An electron in a nanocrystal of cubic symmetry with 32 facets

In nm, the crystal is cut out by x + y + z ≤ 9 and 3x + y + z ≤ 16, with their images under every permutation and sign change of x, y and z. Bound the lowest eigenvalue λ of the continuum −∇² with hard walls, and the confinement energy 38.1λ/m meV for an effective mass of m = 0.25 electron masses.

Bounds are rounded outwards (lower ones down, upper ones up). Gaps, percentages and energies in meV come from the printed bounds.

facet | copies | corners | area | distance from (0, 0, 0) | copies×area/distance
x + y + z = 9 | 8 | (7/2, 7/2, 2), (2, 7/2, 7/2), (7/2, 2, 7/2) | 9√3/8 | 3√3 | 3
3x + y + z = 16 | 24 | (16/3, 0, 0), (4, 4, 0), (7/2, 7/2, 2), (7/2, 2, 7/2), (4, 0, 4) | 97√11/24 | 16√11/11 | 1067/16

The volume is 27 + 1552/3 = 1633/3, and a ball of that volume has a lower level (Faber–Krahn), so λ ≥ 0.3846. A trial state that is constant on scaled copies of the surface gives λ ≤ π²Σ(area/distance)/(3×volume) ≈ π²×69.688/(3×544.33), at most 0.4212.

The section at height z or −z has the area S = 256/3 − 32z/3 + z²/3 for 0 ≤ z ≤ 2, 244/3 − 20z/3 − 2z²/3 for 2 ≤ z ≤ 7/2, −512/3 + 448z/3 − 74z²/3 for 7/2 ≤ z ≤ 4 and 512 − 192z + 18z² for 4 ≤ z ≤ 16/3. By Faber–Krahn in the plane it costs at least V = (2.4048255…)²π/S, so the lowest level of −f″ + Vf is a lower bound. With each slab's least V, integrate −f″ + Vf = 0.355f downwards from f(16/3) = 0:

down to z | largest S | V ≥ | −f′/f
5.25 | 0.1250 | 145 | 15.8
5 | 2.000 | 9.08 | 4.05
4.75 | 6.125 | 2.96 | 2.38
4.5 | 12.50 | 1.45 | 1.67
4.25 | 21.125 | 0.860 | 1.27
4 | 32.00 | 0.567 | 1.01
3.75 | 42.46 | 0.427 | 0.819
3.5 | 49.83 | 0.364 | 0.681
3.25 | 52.63 | 0.345 | 0.580
3 | 55.33 | 0.328 | 0.501
2.75 | 57.96 | 0.313 | 0.436
2.5 | 60.50 | 0.300 | 0.380
2.25 | 62.96 | 0.288 | 0.332
2 | 65.33 | 0.278 | 0.289
1.75 | 67.69 | 0.268 | 0.249
1.5 | 70.08 | 0.259 | 0.212
1.25 | 72.52 | 0.250 | 0.176
1 | 75.00 | 0.242 | 0.141
0.75 | 77.52 | 0.234 | 0.107
0.5 | 80.08 | 0.226 | 0.073
0.25 | 82.69 | 0.219 | 0.038
0 | 85.33 | 0.212 | 0.0024

With no node and f still growing at the middle, λ ≥ 0.355. Among states even under x → −x, y → −y and z → −z, Liu's Crouzeix–Raviart bound (10194 faces) puts the first two levels above 0.374 and 1.15. Given the second, Lehmann–Goerisch turns each Ritz upper bound into a lower one, here with polynomials on 64 tetrahedra:

degree | functions | lower | upper | gap/upper | time
2 | 91 | 0.3886 | 0.3965 | 2.0% | 20 ms
3 | 298 | 0.39112 | 0.39160 | 0.12% | 50 ms
4 | 698 | 0.39127 | 0.39140 | 0.033% | 90 ms
6 | 2333 | 0.391319 | 0.391341 | 0.0056% | 0.5 s

With 0.391319 ≤ λ ≤ 0.391341, the energy is 59.6370 to 59.6404 meV, of which Faber–Krahn proves 98% and the slices 91%. The lowest level that is odd under x → −x lies in [0.79949, 0.79987], by the same method, so it is 62.201 to 62.264 meV higher.